How low can the lattice energy of rigid-ion AlSF be, over all crystal structures?

Ions are modelled as classical hard spheres with central point charges: Al³⁺ of radius 0.55 Å, S²⁻ of radius 1.85 Å and F⁻ of radius 1.35 Å. Two ions that don't overlap have the energy Z_i Z_j/r, with r in Å, so the unit is e²/(4πε₀ Å), about 14.4 eV. The radii only define a model, which needn't reproduce a real compound. Bound E₀, the infimum of the Ewald energy per formula unit over all periodic arrangements with the composition AlSF, at any density and with any cell.

Bounds are rounded outwards (lower ones down, upper ones up), and the separate crystals' energies up. Gaps come from the printed bounds, as does the final percentage saved, which is rounded up.

Onsager spreads each charge over its ion's surface. By Newton's theorem no pair energy changes, and the total with the self-energies Z²/(2R) is a nonnegative field energy. So E₀ ≥ −(9/0.55 + 4/1.85 + 1/1.35)/2 ≈ −(16.3636 + 2.1622 + 0.7407)/2 ≥ −9.64. Shells of like sign may overlap, since that only lowers their repulsion. So the cations' shells can grow by δ if the anions' shrink by δ. The best δ solves 9/(0.55 + δ)² = 4/(1.85 − δ)² + 1/(1.35 − δ)², and δ = 0.72 gives E₀ ≥ −(9/1.27 + 4/1.13 + 1/0.63)/2 ≈ −(7.0866 + 3.5398 + 1.5873)/2 ≥ −6.11.

The contact distances are Al–Al 1.1, Al–S 2.4, Al–F 1.9, S–S 3.7, S–F 3.2, F–F 2.7, and the radius ratios are 0.30 and 0.41. Each structure type (or its antitype) below has its free parameters tuned within a range and is shrunk until ions touch. Only the nearest shells are listed.
type | S around Al | F around Al | touching, to 0.5% | volume (Å³) | E, at most
PbFCl (c/a = 2.01) | 4 at 2.78, 1 at 3.21 | 4 at 2.68, 8 at 4.67 | S–S, S–F, F–F | 55.9 | −4.239
half-Heusler | 4 at 2.77, 12 at 5.31 | 4 at 2.77, 12 at 5.31 | S–F | 65.5 | −4.227
The first is P4/nmm (origin choice 1) with a = 3.818 and c/a = 2.008, Al at (0, 1/2, 0.246), F at (0, 0, 0), S at (0, 1/2, 0.665). Separate crystals, (1/3) Al₂S₃ (corundum type, −9.6746 each) + (1/3) AlF₃ (ReO₃ type, −4.6899 each), give −4.788, which is lower.
The PbFCl type lies 1.871 above the better smearing bound. No shells overlap in it, so all of that is field energy.

More generally, replace each pair energy by a smooth h_ij(r) that is no larger beyond contact. If the matrix of Fourier transforms ĥ_ij(k) is positive semidefinite, the sum of h over all pairs and self-pairs is a sum of squares over k, so E₀ ≥ −[h_AlAl(0) + h_SS(0) + h_FF(0)]/2. A semidefinite program takes h_ij as a Gaussian-smoothed pair energy plus a polynomial in r² times a Gaussian, and interval arithmetic verifies it. Its dual is the relaxed optimum, a set of neighbour shells (uncertified, and counted only above 0.02 neighbours) that no crystal need have. Gaps are relative to the best lattice energy found.
method | S touching Al | F touching Al | h_AlAl(0), h_SS(0), h_FF(0) | lower bound | gap | seconds (per Gaussian width)
ionic radii | – | – | 16.364, 2.162, 0.741 | −9.64 | 101% | –
shifted radii | – | – | 7.087, 3.540, 1.587 | −6.11 | 28% | –
degree 3 | 4.01 | 2.63 | 5.235, 3.611, 1.614 | −5.230 | 9.2% | 0.4
degree 7 | 3.37 | 2.28 | 5.1544, 3.4172, 1.4932 | −5.033 | 5.1% | 0.6
degree 15 | 3.28 | 2.26 | 5.122, 3.410, 1.493 | −5.013 | 4.7% | 1.1
degree 23 | 3.27 | 2.26 | 5.121, 3.410, 1.493 | −5.012 | 4.7% | 2.1
So −5.012 ≤ E₀ ≤ −4.788.

nearest shells | relaxed optimum | PbFCl type
Al around Al | 8.8 at 3.96, 6.78 at 4.91 | 4 at 3.82, 4 at 4.64
S around Al | 3.27 at 2.40, 9.99 at 4.55 | 4 at 2.78, 1 at 3.21
F around Al | 2.26 at 1.90, 8.86 at 4.04 | 4 at 2.68, 8 at 4.67
S around S | 5.42 at 3.70, 13.7 at 5.36 | 4 at 3.70, 4 at 3.82
F around S | 8.64 at 3.20, 0.58 at 4.84 | 4 at 3.20, 8 at 4.98
F around F | 2.38 at 2.70, 10.3 at 4.32 | 4 at 2.70, 4 at 3.82
Without the hard cores between like charges, the bound falls to −5.496, and the optimum has S–S pairs at 3.07, S–F pairs at 2.31 and F–F pairs at 1.60.

So forming AlSF from the separate crystals above can save at most 4.7% of their lattice energy.